Local energies for the Bose–Hubbard model on the complete bipartite graph of 3 + 4 sites

The bonds ⟨ij⟩ are 1–4, 1–5, 1–6, 1–7, 2–4, 2–5, 2–6, 2–7, 3–4, 3–5, 3–6, 3–7. N bosons have H = −Σ t(bᵢ†bⱼ + bⱼ†bᵢ) + Σ U nᵢ(nᵢ − 1)/2. Enclose the lowest eigenvalue E₀ for
  (a) N = 3; t = 1; U = 12
  (b) N = 3; t = 1; U = 8 on sites 1, 2, 3 and 3 elsewhere

Bounds are rounded outwards (lower ones down, upper ones up). Percentages come from the rounded numbers as printed.

(a) Use the symmetric wavefunction ψ of the N positions, labelled by the sites' occupations. A hop from a site with n bosons then carries a factor n. No off-diagonal element is positive, so by Perron–Frobenius some ground state is nonnegative and has every symmetry. Up to the site permutations (4 5 6 7), (1 2), (1 3) and (4 5), the amplitudes (with their weights) are ψ₁ on 3000000 (3), ψ₂ on 2100000 (18), ψ₃ on 2001000 (36), ψ₄ on 1110000 (6), ψ₅ on 1101000 (72), ψ₆ on 1002000 (36), ψ₇ on 1001100 (108), ψ₈ on 0003000 (4), ψ₉ on 0002100 (36), ψ₁₀ on 0001110 (24). The weight w counts the configurations that share an amplitude, times N!/Π nᵢ!. H is symmetric for the squared norm Σ wψ², and ⟨H⟩ = Σ wψ(Hψ)/Σ wψ². On the amplitudes, H acts as
  (Hψ)₁ = 36ψ₁ − 12ψ₃
  (Hψ)₂ = 12ψ₂ − 4ψ₃ − 8ψ₅
  (Hψ)₃ = −ψ₁ − 2ψ₂ + 12ψ₃ − 2ψ₆ − 6ψ₇
  (Hψ)₄ = −12ψ₅
  (Hψ)₅ = −2ψ₂ − ψ₄ − 2ψ₆ − 6ψ₇
  (Hψ)₆ = −2ψ₃ − 4ψ₅ + 12ψ₆ − ψ₈ − 3ψ₉
  (Hψ)₇ = −2ψ₃ − 4ψ₅ − 2ψ₉ − 2ψ₁₀
  (Hψ)₈ = −9ψ₆ + 36ψ₈
  (Hψ)₉ = −3ψ₆ − 6ψ₇ + 12ψ₉
  (Hψ)₁₀ = −9ψ₇
The row sums are 24, 0, 1, −12, −11, 2, −10, 27, 3, −9, so E₀ ≥ −12 (Gershgorin).

For any positive ψ, the lowest level is a weighted average of the entry-by-entry ratios Hψ/ψ, as the overlap of ψ with that nonnegative ground state shows. So the least ratio is a lower bound (Barta), while ⟨H⟩ is an upper bound. ψ = (1, 2, 2, 4, 3, 1, 3, 1, 1, 3) gives Hψ = (12, −8, −1, −36, −28, −8, −24, 27, −9, −27), with ratios of about 12, −4, −0.5, −9, −9.33, −8, −8, 27, −9, −9. The least gives E₀ ≥ −28/3 ≥ −9.3334, and ⟨H⟩ = (36 − 288 − 72 − 864 − 6048 − 288 − 7776 + 108 − 324 − 1944)/(3 + 72 + 144 + 96 + 648 + 36 + 972 + 4 + 36 + 216) ≤ −7.8401.

ψ = (2, 5, 4, 15, 10, 3, 9, 1, 4, 10) gives Hψ = (24, −36, −24, −120, −85, −25, −76, 9, −15, −81), with ratios of about 12, −7.2, −6, −8, −8.5, −8.33, −8.44, 9, −3.75, −8.1. The least gives E₀ ≥ −17/2 = −8.5, and ⟨H⟩ = (144 − 3240 − 3456 − 10800 − 61200 − 2700 − 73872 + 36 − 2160 − 19440)/(12 + 450 + 576 + 1350 + 7200 + 324 + 8748 + 4 + 576 + 2400) ≤ −8.1648.

Hence −8.5 ≤ E₀ ≤ −8.1648, a gap of 4.1% of the trial energy's depth below the best unsymmetrized configuration (at 0). Numerically (uncertified) E₀ ≈ −8.2103, so the lower bound has 86% of the slack.

(b) Now
  (Hψ)₁ = 24ψ₁ − 12ψ₃
  (Hψ)₂ = 8ψ₂ − 4ψ₃ − 8ψ₅
  (Hψ)₃ = −ψ₁ − 2ψ₂ + 8ψ₃ − 2ψ₆ − 6ψ₇
  (Hψ)₄ = −12ψ₅
  (Hψ)₅ = −2ψ₂ − ψ₄ − 2ψ₆ − 6ψ₇
  (Hψ)₆ = −2ψ₃ − 4ψ₅ + 3ψ₆ − ψ₈ − 3ψ₉
  (Hψ)₇ = −2ψ₃ − 4ψ₅ − 2ψ₉ − 2ψ₁₀
  (Hψ)₈ = −9ψ₆ + 9ψ₈
  (Hψ)₉ = −3ψ₆ − 6ψ₇ + 3ψ₉
  (Hψ)₁₀ = −9ψ₇
The row sums are 12, −4, −3, −12, −11, −7, −10, 0, −6, −9, so E₀ ≥ −12.

ψ = (1, 2, 2, 4, 3, 2, 3, 1, 2, 3) gives Hψ = (0, −16, −11, −36, −30, −17, −26, −9, −18, −27), with ratios of about 0, −8, −5.5, −9, −10, −8.5, −8.67, −9, −9, −9. The least gives E₀ ≥ −10, and ⟨H⟩ = (−576 − 792 − 864 − 6480 − 1224 − 8424 − 36 − 1296 − 1944)/(3 + 72 + 144 + 96 + 648 + 144 + 972 + 4 + 144 + 216) ≤ −8.8563.

ψ = (3, 9, 7, 20, 15, 9, 13, 5, 9, 13) gives Hψ = (−12, −76, −61, −180, −134, −79, −118, −36, −78, −117), with ratios of about −4, −8.44, −8.71, −9, −8.93, −8.78, −9.08, −7.2, −8.67, −9. The least gives E₀ ≥ −118/13 ≥ −9.0770, and ⟨H⟩ = (−108 − 12312 − 15372 − 21600 − 144720 − 25596 − 165672 − 720 − 25272 − 36504)/(27 + 1458 + 1764 + 2400 + 16200 + 2916 + 18252 + 100 + 2916 + 4056) ≤ −8.9416.

Hence −9.0770 ≤ E₀ ≤ −8.9416, a gap of 1.5% of the trial energy's depth below the best unsymmetrized configuration (at 0). Numerically E₀ ≈ −8.9445, so the lower bound has 98% of the slack.